61 particles with the screened vortex repulsion K₀(2r) in a periodic 2D cell

61 identical classical particles lie in a periodic cell of area 61, which is a square. They and their images interact by v(r) = K₀(2r). Enclose e₀, the least value of the energy per particle e.

Bounds, including those on the frustration, are rounded outwards (lower ones down, upper ones up). Gaps come from the printed bounds.

The edges are 7.81, 7.81, and the wave exp(2πik·x) with indices (n₁ n₂) has k² = q/61, where q = n₁² + n₂². Take Ewald's split v = s + w with s = ∫ exp(−τr²) exp(−1/τ) dτ/(2τ) over τ > π, and let a hat denote the Fourier transform. Then e = b + ½ Σ s(r) + ½ Σ m ŵ(k). The first sum is over a particle's partners and images, averaged over particles, and the second over k ≠ 0, with m = |Σ exp(2πik·x)|²/3721. The constant is b = [ŵ(0) − w(0)]/2 = 0.3557349. Both sums are nonnegative, so e₀ ≥ 0.3557.

A Bravais lattice fits if its reciprocal basis has integer indices with determinant ±61. The best found are:
basis | q | first three r (partners) | ½ Σ s | ½ Σ m ŵ | e, at most
(1 8) (8 3) | 65, 73 | 1.032 (2), 1.094 (2), 1.101 (2) | 0.0070013 | 0.0075170 | 0.370254
(6 5) (5 −6) | 61, 61 | 1 (4), 1.414 (4), 2 (4) | 0.00860 | 0.00929 | 0.37363
(7 −3) (4 7) | 58, 65 | 0.975 (2), 1.032 (2), 1.337 (2) | 0.008614 | 0.009305 | 0.37366
(7 2) (1 9) | 53, 82 | 0.932 (2), 1.159 (2), 1.18 (2) | 0.00917 | 0.00994 | 0.37485
None of 304 numerical descents beats the first.

Following Delsarte and Yudin, move a function g(x) = Σ g_k cos(2πk·x)/61 from the first sum to the second. Both stay nonnegative if g lies below s summed over images and g_k ≥ −ŵ(k), and the bound rises by [g₀ − g(0)]/2. Linear programs find g, and Taylor bounds on boxes prove the inequality. Gaps are relative to the 0.0145 between b and the upper bound. Unused waves have g_k = 0, so their ½ Σ m ŵ is dropped, which is listed for the best trial on the same scale. The relaxed (dual) optimum can give an unused wave an impossible m ≤ −0.002, and the first with k² < 5.5 is named.
q up to | waves | lower bound | gap | dropped | violated | seconds
20 | 68 | 0.3572 | 90% | 52% | m(4 3) = −0.35 | 0.1
41 | 136 | 0.36133 | 62% | 52% | m(6 3) = −0.37 | 0.2
68 | 220 | 0.36286 | 51% | 28% | m(7 6) = −0.098 | 0.5
136 | 428 | 0.369872 | 2.6% | under 0.1% | m(11 4) = −0.18 | 0.5
205 | 656 | 0.370016 | 1.6% | under 0.1% | m(13 7) = −0.073 | 1.4
306 | 972 | 0.370022 | 1.6% | under 0.1% | m(13 12) = −0.049 | 1.8
So 0.370022 ≤ e₀ ≤ 0.370254.

Some waves of the best certificate, with m averaged over those related by symmetry (uncertified; 0 means zero within the solvers' tolerance):
indices | number | q | k | ŵ | ŵ + g_k | m, relaxed | m, trial
(1 0) | 4 | 1 | 0.128 | 0.934 | 0.946 | 0 | 0
(1 1) | 4 | 2 | 0.181 | 0.779 | 0.789 | 0 | 0
(2 0) | 4 | 4 | 0.256 | 0.565 | 0.572 | 0 | 0
(5 5) | 4 | 50 | 0.905 | 0.00957 | 0.00335 | 0 | 0
(7 1) | 8 | 50 | 0.905 | 0.00957 | 0.00325 | 0 | 0
(6 4) | 8 | 52 | 0.923 | 0.00834 | 0.00247 | 0 | 0
(7 2) | 8 | 53 | 0.932 | 0.00779 | 0.00218 | 0 | 0
(7 3) | 8 | 58 | 0.975 | 0.00555 | 0.00092 | 0 | 0
(6 5) | 8 | 61 | 1.000 | 0.00454 | 0.00042 | 0 | 0
(8 0) | 4 | 64 | 1.024 | 0.00373 | 7.1×10⁻⁹ | 0 | 0
(7 4) | 8 | 65 | 1.032 | 0.00349 | 0.00011 | 0 | 0
(8 1) | 8 | 65 | 1.032 | 0.00349 | 0 | 0.0072 | 0.25
(8 2) | 8 | 68 | 1.056 | 0.00287 | 0 | 0.36 | 0
(6 6) | 4 | 72 | 1.086 | 0.00222 | 0 | 0.40 | 0
(8 3) | 8 | 73 | 1.094 | 0.00208 | 0 | 0.10 | 0.25
(7 5) | 8 | 74 | 1.101 | 0.00195 | 0 | 0.055 | 0.25
(8 4) | 8 | 80 | 1.145 | 0.00133 | 9.8×10⁻⁵ | 0 | 0
(9 0) | 4 | 81 | 1.152 | 0.00125 | 0 | 0.067 | 0
(9 1) | 8 | 82 | 1.159 | 0.00117 | 1.2×10⁻⁵ | 0 | 0
(7 6) | 8 | 85 | 1.180 | 0.000972 | 0.00027 | 0 | 0
(13 6) | 8 | 205 | 1.833 | 8.69×10⁻⁷ | 1.5×10⁻⁵ | 0 | 0.25
Over all waves, and from unrounded values, the trial's ½ Σ (ŵ + g_k) m is 13% of the gap, with 7% from (13 6), and its pairs' s − g is the rest.

The infinite triangular crystal has e = 0.3699383. This cell provably frustrates it, by between 8.3×10⁻⁵ and 0.00032 per particle.